Casimir bounds for a Heisenberg magnet on a ring of eight sites

Site i has spin sᵢ and spin vector Sᵢ (ħ = 1). Enclose the lowest eigenvalue E₀ of
  (a) H = S₁·S₂ + S₁·S₈ + S₂·S₃ + S₃·S₄ + S₄·S₅ + S₅·S₆ + S₆·S₇ + S₇·S₈, with all spins 2
  (b) H = S₁·S₂ + S₁·S₈ + S₂·S₃ + S₃·S₄ + S₄·S₅ + S₅·S₆ + S₆·S₇ + S₇·S₈, with all spins 5/2

Bounds are rounded outwards (lower ones down, upper ones up). Percentages come from the rounded numbers as printed.

(a) Giving each term its own lowest eigenvalue, E₀ ≥ −48. Larger blocks can do better, and the addition of angular momenta solves some of them.

If the spins of two groups of sites add up to p ≥ q, the scalar product of their spin vectors is at least −q(p + 1). Allowing stars (a site with some of its neighbours), write H as the sum of the left sides in
  S₂·(S₁ + S₃) ≥ −2·5 = −10
  S₄·(S₃ + S₅) ≥ −10
  S₆·(S₅ + S₇) ≥ −10
  S₈·(S₁ + S₇) ≥ −10
So E₀ ≥ −40.

For an upper bound, take the state with
  S₂ + S₄ (spin 4) and S₃ coupled to spin 2 down, with scalar product −10 and ⟨S₂ᶻ⟩ = ⟨S₄ᶻ⟩ = −5/3, ⟨S₃ᶻ⟩ = 4/3
  S₆ + S₈ (spin 4) and S₁ + S₅ + S₇ (spin 6) coupled to spin 2 up, with scalar product −28 and ⟨S₁ᶻ⟩ = ⟨S₅ᶻ⟩ = ⟨S₇ᶻ⟩ = 14/9, ⟨S₆ᶻ⟩ = ⟨S₈ᶻ⟩ = −4/3
In a group of sites at its largest spin p, Sᵢ acts as sᵢ/p times the group's spin, and an inner bond gives sᵢsⱼ. The moments follow from a rule: if spins p and q are coupled to total spin S with Sᶻ = S, the first has the mean z component [S(S+1) + p(p+1) − q(q+1)]/(2S + 2). A bond between separate factors of the state gives ⟨Sᵢᶻ⟩⟨Sⱼᶻ⟩. This gives ⟨H⟩ = (14/9)·(−5/3) − 14/3 − 5 − 5 + (−5/3)·(14/9) − 14/3 − 14/3 − 14/3 = −914/27 ≤ −33.8518.

Hence −40 ≤ E₀ ≤ −33.8518, a gap of 18% of the trial energy's depth below the spectrum's mean (at 0).

(b) Term by term, E₀ ≥ −70.

Allowing stars, write H as the sum of the left sides in
  S₂·(S₁ + S₃) ≥ −(5/2)·6 = −15
  S₄·(S₃ + S₅) ≥ −15
  S₆·(S₅ + S₇) ≥ −15
  S₈·(S₁ + S₇) ≥ −15
So E₀ ≥ −60.

For an upper bound, take the state with
  S₁ + S₃ + S₅ (spin 15/2) and S₂ + S₄ (spin 5) coupled to spin 5/2 down, with scalar product −85/2 and ⟨S₁ᶻ⟩ = ⟨S₃ᶻ⟩ = ⟨S₅ᶻ⟩ = −85/42, ⟨S₂ᶻ⟩ = ⟨S₄ᶻ⟩ = 25/14
  S₇ and S₆ + S₈ (spin 5) coupled to spin 5/2 up, with scalar product −15 and ⟨S₆ᶻ⟩ = ⟨S₈ᶻ⟩ = 15/7, ⟨S₇ᶻ⟩ = −25/14
This gives ⟨H⟩ = −85/12 + (−85/42)·(15/7) − 85/12 − 85/12 − 85/12 + (−85/42)·(15/7) − 15/2 − 15/2 = −7645/147 ≤ −52.0068.

Hence −60 ≤ E₀ ≤ −52.0068, a gap of 15% of the trial energy's depth below the spectrum's mean (at 0).